An electron in a hard sphere with a cubic field

In atomic units and without spin, H = ½p² + 10(x⁴ + y⁴ + z⁴ − 3x²y² − 3y²z² − 3z²x²) in the continuum ball r < 1, with ψ = 0 at its wall. Enclose E, the lowest level with L_z ≡ 2 mod 4, odd parity in y and odd parity in z. Levels are counted within that sector.

Bounds are rounded outwards (lower ones and floors down, upper ones up). Gaps come from the printed numbers.

Split off U = 10(x⁴ + y⁴ + z⁴ − 3x²y² − 3y²z² − 3z²x²), which is at least −20/3 in the ball. The rest separates, and local energies bound its first levels:
level | orbital (m) | at least | with U = −20/3
1 | 4f (2) | 24.41 | 17.74
2 | 6h (2) | 43.76 | 37.09
3 | 5f (2) | 54.25 | 47.58

Try f = r³(1 − r)Y(3, 2), where Y(ℓ, m) are normalized spherical harmonics with Condon–Shortley signs, taken real and going as sin mφ.
  (x⁴ + y⁴ + z⁴ − 3x²y² − 3y²z² − 3z²x²)Y(3, 2) = r⁴[−(4/11)Y(3, 2) + (5√858/858)Y(7, 6) + (5√6/66)Y(7, 2)], and ⟨r⁴⟩ = 33/91.
With ⟨½p²⟩ = 55/2, E ≤ 27.5 − 120/91 ≤ 26.19, and the variance is 357.0. Temple's bound E ≥ ⟨H⟩ − variance/(ρ − ⟨H⟩) needs a floor ρ under level 2 but above ⟨H⟩, and 37.09 is one.

To raise it, replace U by sU − (20/3)(1 − s), so that every level rises with s. A floor ρ for one level then stays valid at larger s. There, each negative root of (H − ρ)v = μ(H − ρ)²v in a basis gives a floor ρ + 1/μ for one of the levels below (Lehmann). With 100 polynomials, and each s chosen beforehand from their Ritz values:
s | floor used | new floors, from level 1 | seconds, given the matrices
1 | 47.58 for level 3 | 23.42, 43.21 | 0.004
With ρ = 43.21 as the floor for level 2, the single function f gives about 26.181 − 357.0/17.03, so E ≥ 5. Two orthogonal functions, each normalized, do better:
function | row of H | row of H² | coefficient
r³(1 − r)Y(3, 2) | 26.1813, 10.7629 | 1042.455, 1953.823 | 20
r³(1 − r)(r − 3/4)Y(3, 2) | 10.7629, 65.9902 | 1953.823, 8343.715 | −5
That mixture has ⟨H⟩ ≈ 9969.695/425 ≈ 23.4581, ⟨H²⟩ ≈ 234810.275/425 ≈ 552.495 and variance 2.21, so 23.34 ≤ E ≤ 23.46.

Lehmann's lower bound is Temple's for the best mixture. Here it and Ritz's upper bound use polynomials in r, x, y and z that vanish at the wall, and Δ ≈ 19.8 is the distance to level 2.
degree | functions | Lehmann from 37.09 | Lehmann from 43.21 | Ritz | gap/Δ | seconds, given the matrices
4 | 1 | −7 | 5 | 27 | 1.1 | 0.004
5 | 2 | 23.29 | 23.34 | 23.46 | 0.0061 | 0.004
6 | 4 | 23.29 | 23.34 | 23.45 | 0.0056 | 0.004
7 | 6 | 23.388 | 23.403 | 23.438 | 0.0018 | 0.004
8 | 10 | 23.397 | 23.408 | 23.428 | 0.0010 | 0.004
10 | 20 | 23.42292 | 23.422969 | 23.423060 | 4.6e-6 | 0.004
12 | 35 | 23.423029 | 23.423036 | 23.423051 | 7.6e-7 | 0.005

The best function has ⟨x⁴ + y⁴ + z⁴ − 3x²y² − 3y²z² − 3z²x²⟩ ≈ −0.102 (f has −0.132), and its largest weights are 0.99968 on Y(3, 2), 1.7e-4 on Y(7, 2) and 1.5e-4 on Y(7, 6) (uncertified).

Scaling the applied field:
factor | steps in s | level 2's floor before | after | lower | upper
0.1 | 0 | 43.09 | 43.09 | 24.3186 | 24.3187
0.3 | 0 | 41.76 | 41.76 | 24.1232 | 24.1234
0.7 | 1 | 39.09 | 43.38 | 23.7263 | 23.7264
1 | 1 | 37.09 | 43.21 | 23.4230 | 23.4231
1.3 | 1 | 35.09 | 43.04 | 23.1150 | 23.1151